Diffusion coefficient of an exclusion process with neighbour-dependent hopping

Each site of an infinite chain is empty (0) or holds a particle (1). Strings of adjacent sites change at these rates:
0100 ⇌ 0010: 4 both ways
0101 ⇌ 0011: 1 both ways
1100 ⇌ 1010: 4 both ways
In equilibrium the sites are independent, and 0, 1 have probabilities 1/4, 3/4. Particles are conserved, so there is no gap: if nothing else is conserved, hydrodynamics predicts that a wave of small wave number k relaxes at the rate Dk². Bound the Green–Kubo coefficient D.

Bounds are rounded outwards (lower ones down, upper ones up). Percentages come from the printed bounds, and the one after “at least” is rounded down.

The density is 3/4, and the particle number's variance per site is χ = 3/16. By the Varadhan–Spohn formula, Dχ is the infimum of ΣPc(d + δG)². The sum is over the forward moves, of probability P, rate c and particle displacement d, and δG is the change in any weighted count G of local patterns. G = 0 gives Dχ ≤ (3/256)(4) + (9/256) + (9/256)(4) = 57/256, so D ≤ 19/16.

Upper bounds. Let N count a pattern, with * for any site. Scaling one count optimally removes b²/A, where b = ΣPc·d·δG and A = ΣPc·δG². For G = N(11), the flux Pc splits by (d, δG) as (1, −1): 9/64, (1, 0): 3/64, (1, 1): 9/256. The best distinct gains from a pattern of up to 4 sites that contains no 0, alone or less its mirror image:
G | b | A | D ≤
N(11) | −27/256 | 45/256 | 0.8500
N(1*1) | 27/256 | 531/2048 | 0.9587
N(111) | −81/1024 | 135/1024 | 0.9344
N(11*1) | 27/4096 | 567/8192 | 1.185
N(1111) | −243/4096 | 405/4096 | 0.9977
N(1*11) − N(11*1) | −27/2048 | 0.1607 | 1.182

Lower bounds. Take other reversible rates a, of either sign, on the same moves, such that forward minus backward rates in a window equal h(window less its last site) − h(window less its first). Then ΣPa·δG = 0 for every G, and Cauchy–Schwarz gives Dχ ≥ (ΣPad)²/Σ(Pa²/c).
With each rule padded to 4 sites, take a = 2 for 0100→0010, 1 for 0101→0011, 1 for 1100→1010. Then h = 2[*1*] − [*11] + [1*1] − [11*], where brackets test a pattern. So Dχ ≥ (3/32)²/(57/1024), and D ≥ 16/19.

Optimizing over all patterns, or all such rates, within a window:
sites | independent choices of a | D ≥ | D ≤ | seconds
2 | – | – | 0.8500 | 0.01
3 | – | – | 0.8500 | <0.01
4 | 1 | 0.8421 | 0.84571 | <0.01
5 | – | – | 0.84548 | 0.01
6 | 2 | 0.8436 | 0.845330 | 0.03
7 | – | – | 0.845306 | 0.1
8 | 5 | 0.84516 | 0.845298 | 0.6
10 | 14 | 0.845261 | – | 1

So 0.845261 ≤ D ≤ 0.845298, a width of 0.0044% of the upper bound. The uncorrelated estimate G = 0 is too high by at least 40%. With the same rates at other densities (a on 8 sites, G on 7):
density | bound from G = 0 | D ≥ | D ≤
1/4 | 3.188 | 2.842 | 2.844
1/2 | 2.250 | 1.789 | 1.791
9/10 | 0.4900 | 0.3270 | 0.3271
27/28 | 0.1773 | 0.1151 | 0.1152